The hyperfine ground state of a manganese ion with 25 nuclei

A spin 2, S₁, has H = Σ A S₁·I (model values, MHz) with 1 × ⁵⁵Mn (I = 5/2, A = 24), 2 × ¹⁹F (I = 1/2, A = 4), 4 × ¹H (I = 1/2, A = 1), 12 × ¹⁴N (I = 1, A = −2), 4 × ¹H (I = 1/2, A = −3) and 2 × ¹⁴N (I = 1, A = −8). Bound the lowest energy E₀.

Bounds are rounded outwards (lower ones down, upper ones up), term by term in the sums for δ. Errors come from the printed bounds.

E₀ is at least the sum of the minima of H's parts, and for spins a ≤ b a dot product lies between −a(b+1) and ab. Nucleus by nucleus, E₀ ≥ −24×2×(5/2 + 1) − 2×4×(1/2)×(2 + 1) − 4×1×(1/2)×(2 + 1) − 12×2×2×1 − 4×3×2×(1/2) − 2×8×2×1 = −278.

Call the groups' total spins S₂ to S₇. A star of bonds has no sign problem, so by Perron–Frobenius the ground state has each at its largest size, K = 5/2 for S₂, 2×1/2 = 1 for S₃, 4×1/2 = 2 for S₄, 12×1 = 12 for S₅, 4×1/2 = 2 for S₆ and 2×1 = 2 for S₇. Lieb–Mattis gives its total spin, S = |5/2 + 1 + 2 − 12 − 2 − 2 − 2| = 25/2. The collinear state gives E₀ ≤ −2×(24×5/2 + 4×1 + 1×2 + 2×12 + 3×2 + 8×2) = −224, and group by group E₀ ≥ −24×2×(5/2 + 1) − 4×1×(2 + 1) − 1×2×(2 + 1) − 2×2×12 − 3×2×2 − 8×2×2 = −278.

Slice the couplings into nested layers, each with one coupling to a sum of spins S(…):
  20 S₁·S₂ ≥ −20×2×(5/2 + 1) = −140
  3 S₁·S(2,3) ≥ −3×2×(7/2 + 1) = −27
  S₁·S(2,3,4) ≥ −1×2×(11/2 + 1) = −13
  −2 S₁·S₅ ≥ −2×2×12 = −48
  −3 S₁·S₆ ≥ −3×2×2 = −12
  −8 S₁·S₇ ≥ −8×2×2 = −32
So E₀ ≥ −272.

The negative couplings give at least −92, and the positive ones can be treated better. Split S₁ into 4 spins 1/2, and minimize each alone. For spin 1/2 and A > 0 the ground state has every group up and the central spin down, mixed with single flip-flops. Its energy is −ΣAK/2 − δ, where the secular equation reads δ = Σ A²K/(2ΣAK + 2δ − A). Here 2ΣAK = 132 and A²K = 24²×5/2 = 1440, 4²×1 = 16, 1²×2 = 2. The right side falls with δ, so upper and lower bounds alternate, starting from half the largest A:
  δ ≤ 12 gives δ ≥ 1440/132 + 16/152 + 2/155 ≥ 10.9 + 0.1 + 0.01 = 11.01
  δ ≥ 11.01 gives δ ≤ 1440/130.02 + 16/150.02 + 2/153.02 ≤ 11.08 + 0.11 + 0.02 = 11.21
  δ ≤ 11.21 gives δ ≥ 1440/130.42 + 16/150.42 + 2/153.42 ≥ 11.041 + 0.106 + 0.013 = 11.16
  δ ≥ 11.16 gives δ ≤ 1440/130.32 + 16/150.32 + 2/153.32 ≤ 11.05 + 0.107 + 0.014 = 11.171
So E₀ ≥ −92 − 4×(132/4 + 11.171) = −268.684.

From above, couple spins of sizes a and b to c (a ⊗ b → c), step by step. In a coupled state Sᵢ acts as gᵢS(X) (projection theorem), with g = 1 at first. Joining X to Y adds the energy G times the product S(X)·S(Y), where G = Σ A gᵢgⱼ over the bonds between them:
  Align S(1,6,7) to 6: g = 1/3, inner bonds −3×4 − 8×4 = −44.
  Align S(3,4) to 3: g = 1/3 for spin 1 and 2/3 for spin 2.
  S(1,6,7) with S₂, 6 ⊗ 5/2 → 7/2: product (15.75 − 42 − 8.75)/2 = −17.5, G = 24×(1/3) = 8, energy −140; g scales by (42 − 17.5)/15.75 = 14/9 and −5/9.
  S(1,2,6,7) with S₅, 7/2 ⊗ 12 → 31/2: product (255.75 − 15.75 − 156)/2 = 42, G = −2×(14/27) = −28/27, energy −392/9; g scales by (15.75 + 42)/255.75 = 7/31 and 24/31.
  S(1,2,5,6,7) with S(3,4), 31/2 ⊗ 3 → 25/2: product (168.75 − 255.75 − 12)/2 = −49.5, G = 4×(98/837)×(1/3) + 1×(98/837)×(2/3) = 196/837, energy −1078/93.
So E₀ ≤ −44 − 140 − 392/9 − 1078/93 < −239.14, with S = 25/2.

Diagonalizing 5625 states certifies −249.75 ≤ E₀ ≤ −249.74 MHz. Measured from the upper end, and relative to the 25.74 that it gains below the collinear state, the errors are 110% for nuclei, 110% for groups, 86% for layers, 74% for δ and 41% for the coupled state. At total Sᶻ = 25/2, ⟨Sᶻ⟩ ≈ 1.690 for S₁, −2.115 for S₂, −0.919 for S₃, −1.850 for S₄, 11.822 for S₅, 1.958 for S₆ and 1.914 for S₇.